Where the heavier nuclei go in He₂H₃⁶⁺ as a piece of the body-centred cubic lattice

Sites 1–5 are fixed at (0,2,0), (1,1,1), (2,0,0), (2,2,0) and (2,2,2), in units of 1.6/√3. Arrangement I has He on 1 and 2; II has He on 1 and 3; III has He on 1 and 4; IV has He on 2 and 4. The other sites hold protons. An electron in ℝ³ has H = −½Δ − Σ Zᵢ/rᵢ in atomic units, Zᵢ being the 5 charges and rᵢ its distances to them. How do I, II, III and IV rank by the ground energy E, and by E + U with the nuclear repulsion U?

Bounds are rounded outwards (lower ones down, upper ones up). Differences and the percentage come from the printed bounds.

First, each one's point group, its repulsion, and the upper bound from an atomic orbital exp(−Zᵢrᵢ) on the best site:
I (Cs): U = 10/1.6 + 4/√(10.24/3) + 5/√(20.48/3) is in [10.3287, 10.3288]. Site 2 feels the potential 5/1.6 ≈ 3.13, and gives E ≤ −5.10.
II (Cs): U = 6/1.6 + 5/√(10.24/3) + 8/√(20.48/3) is in [9.5181, 9.5182]. Site 1 feels the potential 1/1.6 + 1/1.85 + 3/2.61 ≈ 2.31, and gives E ≤ −4.30.
III (Cs): U = 6/1.6 + 8/√(10.24/3) + 5/√(20.48/3) is in [9.9937, 9.9938]. Site 4 feels the potential 1/1.6 + 4/1.85 ≈ 2.79, and gives E ≤ −4.77.
IV (C₃v): U = 10/1.6 + 6/√(10.24/3) + 3/√(20.48/3) is in [10.6457, 10.6458]. Site 2 is as in I.

By Lieb's monotonicity theorem, E can't fall if none of the 10 distances shrinks. No matching of equal nuclei does that for any two of I, II, III and IV.

Write E = −k²/2. Relative to −½Δ + k²/2, each k/rᵢ has the eigenvalue 1/n on the nth shell of Sturmians (hydrogen orbitals with exponent k) about its site. Raising these to 1/(N+1) past shell N can only strengthen the attraction, and dropping them only weaken it, so finite matrices enclose E (Birman–Schwinger). The table has these enclosures, and how many of the 6 pairs they order.
N | I | II | III | IV | by E | by E+U | time
2 | [−6.86, −3.48] | [−6.75, −3.05] | [−6.79, −3.31] | [−6.86, −3.60] | 0 | 0 | 90 ms
4 | [−5.47, −4.96] | [−4.96, −4.36] | [−5.26, −4.72] | [−5.57, −5.12] | 1 | 0 | 0.1 s
6 | [−5.34, −5.19] | [−4.75, −4.57] | [−5.11, −4.94] | [−5.45, −5.31] | 5 | 4 | 0.2 s
8 | [−5.307, −5.239] | [−4.706, −4.625] | [−5.066, −4.994] | [−5.420, −5.358] | 6 | 6 | 0.7 s
11 | [−5.292, −5.263] | [−4.687, −4.652] | [−5.050, −5.019] | [−5.406, −5.380] | 6 | 6 | 6.0 s

With the best bounds above, the differences in E are I − IV in [0.088, 0.143], III − I in [0.213, 0.273] and II − III in [0.332, 0.398]. So IV < I < III < II. The widest enclosure is 5.1% of the least difference between IV and II, 0.693. The differences in E + U are III − II in [0.077, 0.144], I − III in [0.061, 0.123] and IV − I in [0.173, 0.230]. So II < III < I < IV.